A lower bound from overlapping impurity models for an open chain of 11 sites in the Hubbard model

The 11 sites have one orbital each, and the 10 bonds are 1–2–…–11. The Hamiltonian is H = −t Σ hᵢⱼ + U Σ nᵢ↑nᵢ↓, where hᵢⱼ = Σσ (c†ᵢσ cⱼσ + h.c.) hops along a bond. Here t = 1 and U = 2, so energies are in units of t.

We bound E₀, the lowest energy of this finite lattice model with 10 electrons, by writing H as small impurity models plus free electrons.

Bounds are rounded outwards (lower ones down, upper ones up). Gaps and their percentages come from the printed numbers.

The one-electron levels are ±1.932, ±1.732, ±1.414, ±1, ±0.518 and 0, so 10 free electrons close a shell below a gap of 0.518. The best determinant found, which breaks spin symmetry with |n↑ − n↓| up to 0.43, gives −8.651 and a Lanczos vector of spin 0 over 213,444 determinants gives E₀ ≤ −9.437. The difference, 0.786, serves as the correlation energy.

Let P be the spin-summed density matrix of free electrons at a temperature τ. For τ = 0.5, the best of seven tried for single sites, the chemical potential is −0.24 and the occupations, each rounded from its full value, are 1.93, 1.90, 1.83, 1.64, 1.27, 0.77, 0.36, 0.16, 0.07, 0.04 and 0.03. In P, site i is tied to just one other orbital, its bath fᵢ ∝ Σ Pᵢⱼcⱼ over j ≠ i. Since 2n↑n↓ = (n − 1)² + (n − 1), we take from H, for each site, the two-orbital piece (nᵢ − 1)² − vΣσ(c†ᵢσfᵢσ + h.c.) + a(nᵢ − 1) + b(Σσ f†ᵢσfᵢσ − 1), with fᵢ normalized. What remains has no interaction, and the lowest energies of all the parts add up to a lower bound, although the fᵢ overlap. A piece's lowest energy is taken over all electron numbers. Below, fᵢ is row i of 100P, rounded and without its smallest entries, for the first of the equivalent sites; v, a and b are tuned; and the slack is the piece's mean in the symmetry-averaged trial state less its bound.

sites | fᵢ ∝ | v | a | b | energy ≥ | slack
1, 11 | 64c₂ − 11c₄ + 7c₃ | 0.32 | 0.57 | 0.2 | −0.3341 | 0.072
2, 10 | 64c₁ + 54c₃ − 8c₅ + 4c₄ | 0.62 | 0.48 | 0.31 | −0.8420 | 0.056
3, 9 | 56c₄ + 54c₂ − 9c₆ + 7c₁ + 5c₅ | 0.4 | 0.55 | 0.28 | −0.4566 | 0.095
4, 8 | 56c₃ + 55c₅ − 11c₁ − 9c₇ + 5c₆ + 4c₂ | 0.48 | 0.51 | 0.24 | −0.5949 | 0.078
5, 7 | 55c₄ + 55c₆ − 9c₈ − 8c₂ + 5c₃ + 5c₇ | 0.45 | 0.57 | 0.31 | −0.5411 | 0.070
6 | 55c₅ + 55c₇ − 9c₃ − 9c₉ + 5c₄ + 5c₈ | 0.48 | 0.59 | 0.31 | −0.5959 | 0.088

The 11 pieces add up to at least −6.1333. H's one-body matrix less theirs has eigenvalues e = −1.7619, −1.5138, −1.2366, −0.9125, −0.7212, −0.7188, −0.7146, −0.6671, −0.5585, −0.2004 and 0.0654, and the remainder is Σ e(n − 1) over those orbitals, plus (U/2)(10 − 11) = −1. With 10 electrons Σ e(n − 1) is at least −3.353, so E₀ ≥ −1 − 3.353 − 6.1333 = −10.4863. The 11 pieces' slacks add up to 0.830, which is 79% of the 1.0493 between this and the upper bound. The pieces take so much hopping that the gap at the Fermi level shrinks from 0.518 to almost nothing in the remainder.

With P unrounded, τ sets how far the baths reach. A piece can also be a bond with its baths (orthogonalized to it and each other), any one-body terms and tuned shares of U. Each bound is found and verified in about 0.1 s for sites and 0.4 s for bonds, and gaps are shares of the correlation energy.

τ | neighbours' share of Σ Pᵢⱼ², i ≠ j | E₀ ≥ from 11 sites | gap | E₀ ≥ from 10 bonds | gap
0.1 | 85% | −10.705 | 161% | −9.935 | 63%
0.2 | 90% | −10.633 | 152% | −9.956 | 66%
0.3 | 93% | −10.548 | 141% | −9.913 | 61%
0.5 | 97% | −10.459 | 130% | −9.804 | 47%
0.7 | 99% | −10.465 | 131% | −9.764 | 42%
1 | 99% | −10.513 | 137% | −9.802 | 46%
2 | 99.9% | −10.605 | 149% | −9.874 | 56%

At τ = 0.7, the 9 connected triples with their baths (up to six orbitals, 15 s) give E₀ ≥ −9.582, a gap of 18%. Without baths, the bounds and gaps are −13.192 (478%) for sites, −11.774 (297%) for bonds, −10.283 (108%) for triples and −9.850 (53%) for connected sets of four. At best, −9.582 ≤ E₀ ≤ −9.437. At other U, the best of those temperatures give:

U | best determinant | E₀ ≤ | τ | E₀ ≥ from sites | gap | τ | E₀ ≥ from bonds | gap
0.5 | −12.047 | −12.099 | 0.1 | −12.218 | 229% | 0.1 | −12.143 | 85%
1 | −10.905 | −11.111 | 0.1 | −11.511 | 194% | 0.1 | −11.247 | 66%
4 | −5.544 | −7.130 | 1 | −8.917 | 113% | 1 | −7.757 | 40%
8 | −3.420 | −4.943 | 2 | −7.447 | 164% | 1 | −5.966 | 67%